Making a bootstrap see the offset charge of a Cooper-pair box with Josephson energy −4 cos φ − 0.25 cos 2φ − 0.5 cos 3φ

An island has H = 4(n − g)² + V in units of e²/2C, with V = −4 cos φ − 0.25 cos 2φ − 0.5 cos 3φ and offset charge g = 0.5. The phase has period 2π, and n = −i d/dφ counts Cooper pairs, with no cut-off. Bound the ground energy E₀.

Bounds, including those on ε and the shift, are rounded outwards (lower ones down, upper ones up). Gaps and percentages come from the printed numbers.

The charging energy is 4n² − 4n + 1. With u = exp(iφ), n − g has the same commutators as n, so squares alone can't prove more than the ground energy at g = 0. But charges are integers, which makes P = n(n − 1) nonnegative.

The bound that ignores the offset is min ε, where ε is the local energy of any exp F at g = 0. Take
  F = 0.8 cos φ − 0.03 cos 2φ + 0.01 cos 3φ
  ∂F = −0.8 sin φ + 0.06 sin 2φ − 0.03 sin 3φ
  ε = −1.289 − 0.6008 cos φ + 0.454 cos 2φ − 0.332 cos 3φ + 0.1032 cos 4φ − 0.0072 cos 5φ + 0.0018 cos 6φ
A sum of squares proves ε ≥ −1.71, so E₀ ≥ −1.71. On the charge states −1, 0, 1, 2,
  H = [9, −2, −0.125, −0.25; −2, 1, −2, −0.125; −0.125, −2, 1, −2; −0.25, −0.125, −2, 9],
and the vector (0.21, 1, 1, 0.21) gives E₀ ≤ −1.442.

Level L imposes ⟨O†O⟩ ≥ 0 on products of up to L of V's exponentials, or up to L − 1 and one charge, and ⟨O†PO⟩ ≥ 0 on products of up to L − 1. The duals are checked exactly. The gap is the distance to the best upper bound, relative to the shift E₀(g) − E₀(0) ≈ 0.115.

L | free moments | lower bound without P | with P | gap | seconds
1 | 11 | −1.65 | −1.65 | 1.6 | 0.02
2 | 29 | −1.58361 | −1.468318 | 7.5×10⁻⁴ | 0.07
3 | 47 | −1.58347396 | −1.46823204 | 8.7×10⁻⁸ | 0.2

A trial state with |n| ≤ 30 gives E₀ ≤ −1.46823203. At g = 0, the last bound without P and a similar trial state put E₀(0) in [−1.58347396, −1.58347380], so the shift lies in [0.11524176, 0.11524193]. At level 2 the heaviest term with P is about 1.7 O†PO, with O ≈ 1 − 0.2u − 0.2u⁻¹, rounded to tenths and without any smaller terms.

kept at level 2 (selected cases) | lower bound | part of the full gain
no P | −1.5837 | 0%
only ⟨P⟩ ≥ 0 | −1.5837 | 0%
everything | −1.4684 | 100%

The last optimum without P has ⟨n⟩ = g and ⟨n(n − 1)⟩ = 0.0053, so ⟨P⟩ ≥ 0 by itself doesn't exclude it.

As the offset varies:

g | E₀, from level 2 and a trial state
0.1 | [−1.57361, −1.57318]
0.2 | [−1.54617, −1.54559]
0.3 | [−1.51053, −1.51006]
0.4 | [−1.48019, −1.48003]